# Ruling out fractional charges with products of consecutive integers: 8 electrons in 7 orbitals of the formamidinium ion

The formamidinium ion (CH₅N₂⁺, SMILES NC=[NH2+], with its heavy atoms numbered from the left). Bond lengths in Å: N1–C, C–N3 1.30; C–H6 1.09. We keep 8 electrons in 7 atom-centred combinations of RHF/cc-pVDZ orbitals, and freeze the other 16. They are 1 = sp(C→H6), 2 = s(H6), 3 = p(N1), 4 = p(C), 5 = sp(C→N3), 6 = sp(N3→C), 7 = p(N3). Only h_pp and the Coulomb integrals (pp|qq) are kept, with the mean field of the other repulsion integrals included in h.

H = Σ h_pq E_pq + ½ Σ (pq|rs) (E_pq E_rs − δ_qr E_ps), where E_pq = a†_p↑ a_q↑ + a†_p↓ a_q↓. It is defined by these rounded integrals, in units of 10 millihartree, with h_pq = h_qp and (pq|rs) = (qp|rs) = (rs|pq). Any others are zero.
h11 = −392, h22 = −281, h33 = −293, h44 = −375, h55 = −406, h66 = −415, h77 = −354
(11|11) = 84, (11|22) = 51, (11|33) = 33, (11|44) = 63, (11|55) = 66, (11|66) = 41, (11|77) = 33, (22|22) = 81, (22|33) = 24, (22|44) = 38, (22|55) = 37, (22|66) = 28, (22|77) = 24, (33|33) = 70, (33|44) = 35, (33|55) = 33, (33|66) = 25, (33|77) = 22, (44|44) = 64, (44|55) = 64, (44|66) = 42, (44|77) = 35, (55|55) = 83, (55|66) = 58, (55|77) = 44, (66|66) = 100, (66|77) = 72, (77|77) = 70

Proved bounds with decimals are rounded down, and the gaps between bounds come from the printed numbers. Means, estimates and other approximate numbers below are rounded one at a time, so a list of them can miss its exact total in the last digit, and one that shows as zero may just be small. The bounds and gains that are used to compare choices come from unrounded coefficients, so a proof with rounded ones can differ from them. Choices that are combined are tuned again together, so their gains do not simply add.

With no hopping, H depends only on the occupations n_p, which are 0, 1 or 2 and add up to 8:
H = Σ h_pp n_p + ½ Σ (pp|pp) n_p (n_p − 1) + Σ_{p<q} (pp|qq) n_p n_q.
Its lowest value E belongs to the best way of assigning whole electrons to the atoms' orbitals. Finding that is hard in general, and a lower bound that is to stay tight as a real molecule's bonds are pulled apart has to solve a problem of this type. The aim is to prove which assignment is best without listing them all.

## Letting the occupations be any real numbers

Eliminate n7 with the total, and complete the square in each of the others. The weights are all positive, and the constant that is left gives E ≥ −1723.88. All the squares vanish when every orbital has the same potential, as in electronegativity equalization, which happens at
n ≈ (1.33, 0.58, 1.65, 1.35, 0.17, 1.55, 1.36).

## A good assignment

Rounding these so as to keep their total gives the occupations 1121021, with the energy −1710. Now try moving one electron at a time.
From 1121021, the best moves change the energy by 0 for 2 → 1, 5 for 2 → 4, 3 for 3 → 4 and 6 for 6 → 7. None of them lowers it, so E ≤ −1710.

## Using that they are integers

Any sum q of occupations, with signs, is an integer, so (q − k)(q − k − 1) ≥ 0 for every integer k. Products of any two of the n_p and 2 − n_p are nonnegative too. We may subtract positive multiples of these from H, so long as its quadratic part stays positive, and complete the squares again. A product can help only if it is negative where the bound is now reached. And if the proof is to be exact, the product must be zero for the best assignment.

So in each round we use the unrounded occupations to evaluate (q − k)(q − k − 1) for every short sum q, with the k that makes it lowest, and every product of two of the n_p and 2 − n_p. Each table below has up to ten of the negative ones, picked to favour those that are short, strongly negative, and zero for our assignment. Rounding their tuned multiples can make the quadratic part negative, so we try five choices of safety margin and number of decimals, and keep the first whose bound rounds up to the highest integer.

## Round 1

With sums of up to four occupations, there are 560 products to choose from.

| product | its value there | gain, if it alone is added (computed) |
| --- | --- | --- |
| (n1 − 1)(n1 − 2) | −0.22 | 1.0 |
| (n3 − 1)(n3 − 2) | −0.23 | 3.5 |
| (n4 − 1)(n4 − 2) | −0.23 | 0.5 |
| (n6 − 1)(n6 − 2) | −0.25 | 2.2 |
| (n7 − 1)(n7 − 2) | −0.23 | 1.2 |
| n2 (n2 − 1) | −0.24 | 4.6 |
| n5 (n5 − 1) | −0.14 | 0.2 |
| (n1 + n5 − 1)(n1 + n5 − 2) | −0.25 | 1.2 |
| (n4 + n5 − 1)(n4 + n5 − 2) | −0.25 | 1.5 |
| (n5 + n7 − 1)(n5 + n7 − 2) | −0.25 | 0.8 |

Each of these is zero for 1121021.

Tuning all the multiples together, and leaving out those that add little, subtract
18(n3 − 1)(n3 − 2) + 8(n6 − 1)(n6 − 2) + 24 n2 (n2 − 1) + 2(n4 + n5 − 1)(n4 + n5 − 2)
Completing the squares exactly then gives E ≥ −1712.80.

## Round 2

With the best multiples the quadratic part becomes flat in some directions, so the bound is now reached on a whole line or plane, and what matters is a product's mean over a distribution there. The distribution that the products so far can't rule out has means and variances of about
(1.31, 0.78, 1.92, 1.05, 0.07, 1.98, 0.90) and (0.14, 0.17, 0.08, 0.03, 0.02, 0.02, 0.00).

| product | its mean there | gain, if it alone is added (computed) |
| --- | --- | --- |
| (n1 − 1)(n1 − 2) | −0.07 | 0.0 |
| n7 (n7 − 1) | −0.09 | 0.1 |
| (n1 + n4 − 2)(n1 + n4 − 3) | −0.19 | 0.3 |
| (n1 + n5 − 1)(n1 + n5 − 2) | −0.18 | 0.2 |
| (n1 − n3 + 1)(n1 − n3) | −0.23 | 0.6 |
| (n2 + n3 − 2)(n2 + n3 − 3) | −0.19 | 0.4 |
| (n1 + n4 + n5 − 2)(n1 + n4 + n5 − 3) | −0.24 | 1.2 |
| (n1 + n4 − n3)(n1 + n4 − n3 − 1) | −0.24 | 0.3 |
| (n1 + n5 − n3 + 1)(n1 + n5 − n3) | −0.25 | 0.6 |
| (n2 + n3 + n6 − 4)(n2 + n3 + n6 − 5) | −0.22 | 0.3 |

Each of these is zero for 1121021.

Tuning all the multiples together, and leaving out those that add little, subtract in all
19(n3 − 1)(n3 − 2) + 9.1(n6 − 1)(n6 − 2) + 20.9 n2 (n2 − 1) + 2.4(n4 + n5 − 1)(n4 + n5 − 2) + 2.3(n1 − 1)(n1 − 2) + 0.7(n1 + n5 − 1)(n1 + n5 − 2) + 6.3(n1 + n4 + n5 − 2)(n1 + n4 + n5 − 3)
Completing the squares exactly then gives E ≥ −1710.54.

## Result

Every assignment has an integer energy, so the bound can be rounded up. That proves that E = −1710 exactly for this Hamiltonian, and that no assignment is better than 1121021. Letting the occupations be any real numbers made the first bound too low by about 139 millihartree.

# The same method for 8 electrons in 7 orbitals of the formamidinium ion with its C–N3 bond stretched to 1.55 Å

The formamidinium ion (CH₅N₂⁺, SMILES NC=[NH2+], with its heavy atoms numbered from the left), with its C–N3 bond stretched from 1.30 to 1.55 Å. Bond lengths in Å: N1–C 1.30; C–H6 1.09. We keep 8 electrons in 7 atom-centred combinations of RHF/cc-pVDZ orbitals, and freeze the other 16. They are 1 = sp(C→H6), 2 = s(H6), 3 = p(N1), 4 = p(C), 5 = sp(C→N3), 6 = sp(N3→C), 7 = p(N3). Only h_pp and the Coulomb integrals (pp|qq) are kept, with the mean field of the other repulsion integrals included in h.

H = Σ h_pq E_pq + ½ Σ (pq|rs) (E_pq E_rs − δ_qr E_ps), where E_pq = a†_p↑ a_q↑ + a†_p↓ a_q↓. It is defined by these rounded integrals, in units of 10 millihartree, with h_pq = h_qp and (pq|rs) = (qp|rs) = (rs|pq). Any others are zero.
h11 = −378, h22 = −274, h33 = −286, h44 = −359, h55 = −388, h66 = −380, h77 = −330
(11|11) = 84, (11|22) = 52, (11|33) = 33, (11|44) = 63, (11|55) = 63, (11|66) = 36, (11|77) = 29, (22|22) = 81, (22|33) = 24, (22|44) = 38, (22|55) = 36, (22|66) = 25, (22|77) = 22, (33|33) = 70, (33|44) = 35, (33|55) = 33, (33|66) = 23, (33|77) = 20, (44|44) = 63, (44|55) = 61, (44|66) = 37, (44|77) = 31, (55|55) = 79, (55|66) = 50, (55|77) = 38, (66|66) = 90, (66|77) = 67, (77|77) = 67

With no hopping, H depends only on the occupations n_p, which are 0, 1 or 2 and add up to 8:
H = Σ h_pp n_p + ½ Σ (pp|pp) n_p (n_p − 1) + Σ_{p<q} (pp|qq) n_p n_q.
Its lowest value E belongs to the best way of assigning whole electrons to the atoms' orbitals.

## Letting the occupations be any real numbers

Eliminate n7 with the total, and complete the square in each of the others. The weights are all positive, and the constant that is left gives E ≥ −1650.68. All the squares vanish when every orbital has the same potential, as in electronegativity equalization, which happens at
n ≈ (1.29, 0.61, 1.65, 0.77, 0.83, 1.36, 1.50).

## A good assignment

Rounding these so as to keep their total gives the occupations 1121111, with the energy −1627. Now try moving one electron at a time.
From 1121111, the best moves change the energy by −5 for 2 → 7, −8 for 3 → 7, −7 for 4 → 6 and −8 for 4 → 7. Take 3 → 7.
From 1111112, the best moves change the energy by 3 for 2 → 3, 0 for 4 → 3, 8 for 5 → 3 and 4 for 7 → 6. None of them lowers it, so E ≤ −1635.

## Round 1

With sums of up to four occupations, there are 560 products to choose from.

| product | its value there | gain, if it alone is added (computed) |
| --- | --- | --- |
| (n1 − 1)(n1 − 2) | −0.20 | 0.7 |
| (n3 − 1)(n3 − 2) | −0.23 | 3.4 |
| (n6 − 1)(n6 − 2) | −0.23 | 1.3 |
| (n7 − 1)(n7 − 2) | −0.25 | 2.2 |
| n2 (n2 − 1) | −0.24 | 4.0 |
| n4 (n4 − 1) | −0.18 | 0.2 |
| n5 (n5 − 1) | −0.14 | 0.2 |
| (n2 + n5 − 1)(n2 + n5 − 2) | −0.25 | 1.1 |
| (n3 + n4 − 2)(n3 + n4 − 3) | −0.24 | 0.9 |
| (n3 + n5 − 2)(n3 + n5 − 3) | −0.25 | 1.4 |

Each of these is zero for 1111112.

Tuning all the multiples together, and leaving out those that add little, subtract
21(n3 − 1)(n3 − 2) + 4(n6 − 1)(n6 − 2) + 5(n7 − 1)(n7 − 2) + 22 n2 (n2 − 1) + 3(n3 + n4 − 2)(n3 + n4 − 3)
Completing the squares exactly then gives E ≥ −1639.25.

## Round 2

With the best multiples the quadratic part becomes flat in some directions, so the bound is now reached on a whole line or plane, and what matters is a product's mean over a distribution there. The distribution that the products so far can't rule out has means and variances of about
(1.19, 0.86, 1.91, 0.30, 1.02, 1.25, 1.47) and (0.05, 0.12, 0.08, 0.06, 0.04, 0.19, 0.25).

| product | its mean there | gain, if it alone is added (computed) |
| --- | --- | --- |
| (n1 − 1)(n1 − 2) | −0.10 | 0.1 |
| n4 (n4 − 1) | −0.15 | 0.0 |
| (n1 + n4 − 1)(n1 + n4 − 2) | −0.21 | 0.3 |
| (n1 − n3 + 1)(n1 − n3) | −0.16 | 0.1 |
| (n2 + n3 − 2)(n2 + n3 − 3) | −0.15 | 0.2 |
| (n4 + n5 − 1)(n4 + n5 − 2) | −0.19 | 0.2 |
| (n5 + n6 − 2)(n5 + n6 − 3) | −0.13 | 0.1 |
| (n6 + n7 − 2)(n6 + n7 − 3) | −0.20 | 0.9 |
| (n1 + n4 + n5 − 2)(n1 + n4 + n5 − 3) | −0.24 | 1.2 |
| (n1 + n5 + n6 − 3)(n1 + n5 + n6 − 4) | −0.21 | 0.2 |

Each of these is zero for 1111112.

Tuning all the multiples together, and leaving out those that add little, subtract in all
22.5(n3 − 1)(n3 − 2) + 7.1(n6 − 1)(n6 − 2) + 20.3 n2 (n2 − 1) + 3.8(n3 + n4 − 2)(n3 + n4 − 3) + 12.1(n6 + n7 − 2)(n6 + n7 − 3) + 6.8(n1 + n4 + n5 − 2)(n1 + n4 + n5 − 3)
Completing the squares exactly then gives E ≥ −1637.17.
With the best unrounded multiples, the bound is reached at occupations that round to 2020112, whose energy is −1637. That is better than our assignment, so take it instead.

## Result

Every assignment has an integer energy, so the bound can be rounded up. That proves that E = −1637 exactly for this Hamiltonian, and that no assignment is better than 2020112. Letting the occupations be any real numbers made the first bound too low by about 137 millihartree.

# The same method for 8 electrons in 7 orbitals of the formamidinium ion with its C–N3 bond stretched to 1.85 Å

The formamidinium ion (CH₅N₂⁺, SMILES NC=[NH2+], with its heavy atoms numbered from the left), with its C–N3 bond stretched from 1.30 to 1.85 Å. Bond lengths in Å: N1–C 1.30; C–H6 1.09. We keep 8 electrons in 7 atom-centred combinations of RHF/cc-pVDZ orbitals, and freeze the other 16. They are 1 = sp(C→H6), 2 = s(H6), 3 = p(N1), 4 = p(C), 5 = sp(C→N3), 6 = sp(N3→C), 7 = p(N3). Only h_pp and the Coulomb integrals (pp|qq) are kept, with the mean field of the other repulsion integrals included in h.

H = Σ h_pq E_pq + ½ Σ (pq|rs) (E_pq E_rs − δ_qr E_ps), where E_pq = a†_p↑ a_q↑ + a†_p↓ a_q↓. It is defined by these rounded integrals, in units of 10 millihartree, with h_pq = h_qp and (pq|rs) = (qp|rs) = (rs|pq). Any others are zero.
h11 = −365, h22 = −267, h33 = −280, h44 = −344, h55 = −364, h66 = −343, h77 = −307
(11|11) = 84, (11|22) = 52, (11|33) = 33, (11|44) = 63, (11|55) = 60, (11|66) = 30, (11|77) = 25, (22|22) = 81, (22|33) = 24, (22|44) = 38, (22|55) = 35, (22|66) = 22, (22|77) = 20, (33|33) = 71, (33|44) = 35, (33|55) = 33, (33|66) = 21, (33|77) = 18, (44|44) = 63, (44|55) = 58, (44|66) = 31, (44|77) = 26, (55|55) = 73, (55|66) = 41, (55|77) = 33, (66|66) = 80, (66|77) = 64, (77|77) = 66

With no hopping, H depends only on the occupations n_p, which are 0, 1 or 2 and add up to 8:
H = Σ h_pp n_p + ½ Σ (pp|pp) n_p (n_p − 1) + Σ_{p<q} (pp|qq) n_p n_q.
Its lowest value E belongs to the best way of assigning whole electrons to the atoms' orbitals.

## Letting the occupations be any real numbers

Eliminate n7 with the total, and complete the square in each of the others. The weights are all positive, and the constant that is left gives E ≥ −1577.80. All the squares vanish when every orbital has the same potential, as in electronegativity equalization, which happens at
n ≈ (1.31, 0.59, 1.59, 0.77, 0.92, 1.39, 1.44).

## A good assignment

Rounding these so as to keep their total gives the occupations 1121111, with the energy −1553. Now try moving one electron at a time.
From 1121111, the best moves change the energy by −5 for 2 → 7, −9 for 3 → 6, −10 for 3 → 7 and −6 for 4 → 6. Take 3 → 7.
From 1111112, the best moves change the energy by 5 for 2 → 3, 5 for 4 → 3, 9 for 5 → 4 and 1 for 7 → 6. None of them lowers it, so E ≤ −1563.

## Round 1

With sums of up to four occupations, there are 560 products to choose from.

| product | its value there | gain, if it alone is added (computed) |
| --- | --- | --- |
| (n1 − 1)(n1 − 2) | −0.21 | 0.8 |
| (n3 − 1)(n3 − 2) | −0.24 | 4.7 |
| (n6 − 1)(n6 − 2) | −0.24 | 1.2 |
| (n7 − 1)(n7 − 2) | −0.25 | 1.5 |
| n2 (n2 − 1) | −0.24 | 4.3 |
| n4 (n4 − 1) | −0.18 | 0.3 |
| (n2 + n4 − 1)(n2 + n4 − 2) | −0.23 | 0.5 |
| (n2 + n5 − 1)(n2 + n5 − 2) | −0.25 | 1.4 |
| (n3 + n4 − 2)(n3 + n4 − 3) | −0.23 | 0.7 |
| (n3 + n5 − 2)(n3 + n5 − 3) | −0.25 | 1.6 |

Each of these is zero for 1111112.

Tuning all the multiples together, and leaving out those that add little, subtract
2.8(n1 − 1)(n1 − 2) + 24(n3 − 1)(n3 − 2) + 5(n6 − 1)(n6 − 2) + 3.1(n7 − 1)(n7 − 2) + 19.2 n2 (n2 − 1) + 3.7(n3 + n4 − 2)(n3 + n4 − 3)
Completing the squares exactly then gives E ≥ −1564.98.

## Round 2

With the best multiples the quadratic part becomes flat in some directions, so the bound is now reached on a whole line or plane, and what matters is a product's mean over a distribution there. The distribution that the products so far can't rule out has means and variances of about
(1.02, 0.89, 1.69, 0.64, 1.05, 1.28, 1.42) and (0.02, 0.10, 0.21, 0.00, 0.07, 0.20, 0.24).

| product | its mean there | gain, if it alone is added (computed) |
| --- | --- | --- |
| n4 (n4 − 1) | −0.23 | 0.1 |
| (n1 + n4 − 1)(n1 + n4 − 2) | −0.20 | 0.2 |
| (n1 − n4)(n1 − n4 − 1) | −0.22 | 0.0 |
| (n2 + n3 − 2)(n2 + n3 − 3) | −0.22 | 0.7 |
| (n2 + n4 − 1)(n2 + n4 − 2) | −0.16 | 0.0 |
| (n2 − n7 + 1)(n2 − n7) | −0.22 | 0.0 |
| (n3 − n6)(n3 − n6 − 1) | −0.24 | 0.0 |
| (n5 + n6 − 2)(n5 + n6 − 3) | −0.19 | 0.1 |
| (n5 − n7 + 1)(n5 − n7) | −0.18 | 0.1 |
| (n6 + n7 − 2)(n6 + n7 − 3) | −0.21 | 1.5 |

Each of these is zero for 1111112.

Tuning all the multiples together, and leaving out those that add little, subtract in all
2.5(n1 − 1)(n1 − 2) + 23.8(n3 − 1)(n3 − 2) + 7.2(n6 − 1)(n6 − 2) + 19.7 n2 (n2 − 1) + 3.1(n3 + n4 − 2)(n3 + n4 − 3) + 3.1(n2 + n3 − 2)(n2 + n3 − 3) + 10(n6 + n7 − 2)(n6 + n7 − 3)
Completing the squares exactly then gives E ≥ −1563.22.

## Result

Every assignment has an integer energy, so the bound can be rounded up. That proves that E = −1563 exactly for this Hamiltonian, and that no assignment is better than 1111112. Letting the occupations be any real numbers made the first bound too low by about 148 millihartree.

# The same method for 7 electrons in 6 orbitals of SiCl at 3.95 Å

SiCl, with its nuclei 3.95 Å apart along z. We keep 7 electrons in 6 atom-centred combinations of ROHF/cc-pVDZ orbitals of the doublet, and freeze the other 24. They are 1 = px(Cl), 2 = py(Cl), 3 = p(Si→Cl), 4 = p(Cl→Si), 5 = px(Si), 6 = py(Si). Only h_pp and the Coulomb integrals (pp|qq) are kept, with the mean field of the other repulsion integrals included in h.

H = Σ h_pq E_pq + ½ Σ (pq|rs) (E_pq E_rs − δ_qr E_ps), where E_pq = a†_p↑ a_q↑ + a†_p↓ a_q↓. It is defined by these rounded integrals, in units of 5 millihartree, with h_pq = h_qp and (pq|rs) = (qp|rs) = (rs|pq). Any others are zero.
h11 = −539, h22 = −539, h33 = −267, h44 = −541, h55 = −250, h66 = −253
(11|11) = 103, (11|22) = 91, (11|33) = 29, (11|44) = 90, (11|55) = 26, (11|66) = 26, (22|22) = 103, (22|33) = 29, (22|44) = 90, (22|55) = 26, (22|66) = 26, (33|33) = 74, (33|44) = 32, (33|55) = 67, (33|66) = 66, (44|44) = 102, (44|55) = 28, (44|66) = 28, (55|55) = 77, (55|66) = 67, (66|66) = 75

With no hopping, H depends only on the occupations n_p, which are 0, 1 or 2 and add up to 7:
H = Σ h_pp n_p + ½ Σ (pp|pp) n_p (n_p − 1) + Σ_{p<q} (pp|qq) n_p n_q.
Its lowest value E belongs to the best way of assigning whole electrons to the atoms' orbitals.

## Letting the occupations be any real numbers

Eliminate n6 with the total, and complete the square in each of the others. The weights are all positive, and the constant that is left gives E ≥ −1957.00. All the squares vanish when every orbital has the same potential, as in electronegativity equalization, which happens at
n ≈ (1.77, 1.77, 0.33, 1.90, 0.42, 0.81).

## A good assignment

Rounding these so as to keep their total gives the occupations 220201, with the energy −1939. Now try moving one electron at a time.
From 220201, the best moves change the energy by −2 for 1 → 3, −1 for 1 → 5, −2 for 2 → 3 and −2 for 4 → 3. Take 1 → 3.
From 121201, the best moves change the energy by 0 for 2 → 1, 2 for 3 → 1, 1 for 3 → 5 and 0 for 4 → 1. None of them lowers it, so E ≤ −1941.

## Round 1

With sums of up to four occupations, there are 302 products to choose from.

| product | its value there | gain, if it alone is added (computed) |
| --- | --- | --- |
| (n1 − 1)(n1 − 2) | −0.18 | 0.5 |
| (n2 − 1)(n2 − 2) | −0.18 | 0.5 |
| n3 (n3 − 1) | −0.22 | 0.6 |
| n5 (n5 − 1) | −0.24 | 1.2 |
| n6 (n6 − 1) | −0.15 | 0.2 |
| (n1 + n2 − 3)(n1 + n2 − 4) | −0.25 | 1.9 |
| (n1 + n4 − 3)(n1 + n4 − 4) | −0.22 | 0.9 |
| (n1 + n6 − 2)(n1 + n6 − 3) | −0.24 | 0.7 |
| (n2 + n4 − 3)(n2 + n4 − 4) | −0.22 | 0.9 |
| (n2 + n6 − 2)(n2 + n6 − 3) | −0.24 | 0.7 |

Each of these is zero for 121201.

Tuning all the multiples together, and leaving out those that add little, subtract
2 n3 (n3 − 1) + 5 n5 (n5 − 1) + 5(n1 + n2 − 3)(n1 + n2 − 4) + 5(n1 + n4 − 3)(n1 + n4 − 4) + 5(n2 + n4 − 3)(n2 + n4 − 4)
Completing the squares exactly then gives E ≥ −1952.27.

## Round 2

With the best multiples the quadratic part becomes flat in some directions, so the bound is now reached on a whole line or plane, and what matters is a product's mean over a distribution there. The distribution that the products so far can't rule out has means and variances of about
(1.51, 1.51, 0.16, 2.49, 0.43, 0.91) and (0.00, 0.00, 0.13, 0.02, 0.25, 0.02).

| product | its mean there | gain, if it alone is added (computed) |
| --- | --- | --- |
| (2 − n3)(2 − n4) | −0.95 | 0.9 |
| (n1 − 1)(n1 − 2) | −0.25 | 0.3 |
| (n2 − 1)(n2 − 2) | −0.25 | 0.3 |
| (n4 − 2)(n4 − 3) | −0.23 | 0.3 |
| n4 (2 − n4) | −1.23 | 0.9 |
| (n1 + n6 − 2)(n1 + n6 − 3) | −0.20 | 0.1 |
| (n1 − n6)(n1 − n6 − 1) | −0.23 | 0.2 |
| (n2 + n6 − 2)(n2 + n6 − 3) | −0.20 | 0.1 |
| (n3 + n5)(n3 + n5 − 1) | −0.22 | 0.4 |
| (n4 + n6 − 3)(n4 + n6 − 4) | −0.24 | 0.2 |

Each of these is zero for 121201.

Tuning all the multiples together, and leaving out those that add little, subtract in all
2.7 n3 (n3 − 1) + 5 n5 (n5 − 1) + 6.9(n1 + n2 − 3)(n1 + n2 − 4) + 5.9(n1 + n4 − 3)(n1 + n4 − 4) + 5.9(n2 + n4 − 3)(n2 + n4 − 4) + 0.9 n4 (2 − n4)
Completing the squares exactly then gives E ≥ −1951.15.

## Round 3

With the best multiples the quadratic part becomes flat in some directions, so the bound is now reached on a whole line or plane, and what matters is a product's mean over a distribution there. The distribution that the products so far can't rule out has means and variances of about
(1.81, 1.81, 0.26, 1.86, 0.35, 0.91) and (0.21, 0.21, 0.19, 0.26, 0.23, 0.00).

| product | its mean there | gain, if it alone is added (computed) |
| --- | --- | --- |
| n6 (n6 − 1) | −0.08 | 0.0 |
| (n3 + n5)(n3 + n5 − 1) | −0.24 | 0.5 |
| (n4 − n5 − 1)(n4 − n5 − 2) | −0.25 | 0.1 |
| (n1 + n2 + n4 − 5)(n1 + n2 + n4 − 6) | −0.25 | 9.7 |
| (n3 + n5 + n6 − 1)(n3 + n5 + n6 − 2) | −0.25 | 9.7 |
| (n3 + n5 − n6 + 1)(n3 + n5 − n6) | −0.20 | 0.1 |
| (n4 + n6 − n5 − 2)(n4 + n6 − n5 − 3) | −0.24 | 0.1 |
| (n4 − n5 − n6)(n4 − n5 − n6 − 1) | −0.23 | 0.1 |
| (n1 + n2 + n4 + n6 − 6)(n1 + n2 + n4 + n6 − 7) | −0.24 | 0.5 |
| (n1 + n2 + n4 − n6 − 4)(n1 + n2 + n4 − n6 − 5) | −0.24 | 0.6 |

Each of these is zero for 121201.

Tuning all the multiples together, and leaving out those that add little, subtract in all
1.2 n3 (n3 − 1) + 5.9 n5 (n5 − 1) + 6(n1 + n2 − 3)(n1 + n2 − 4) + 5.2(n1 + n4 − 3)(n1 + n4 − 4) + 5.2(n2 + n4 − 3)(n2 + n4 − 4) + 42.7(n3 + n5 + n6 − 1)(n3 + n5 + n6 − 2) + 0.8(n1 + n2 + n4 + n6 − 6)(n1 + n2 + n4 + n6 − 7)
Completing the squares exactly then gives E ≥ −1941.49.

## Result

Every assignment has an integer energy, so the bound can be rounded up. That proves that E = −1941 exactly for this Hamiltonian, and that no assignment is better than 121201. Letting the occupations be any real numbers made the first bound too low by about 80 millihartree.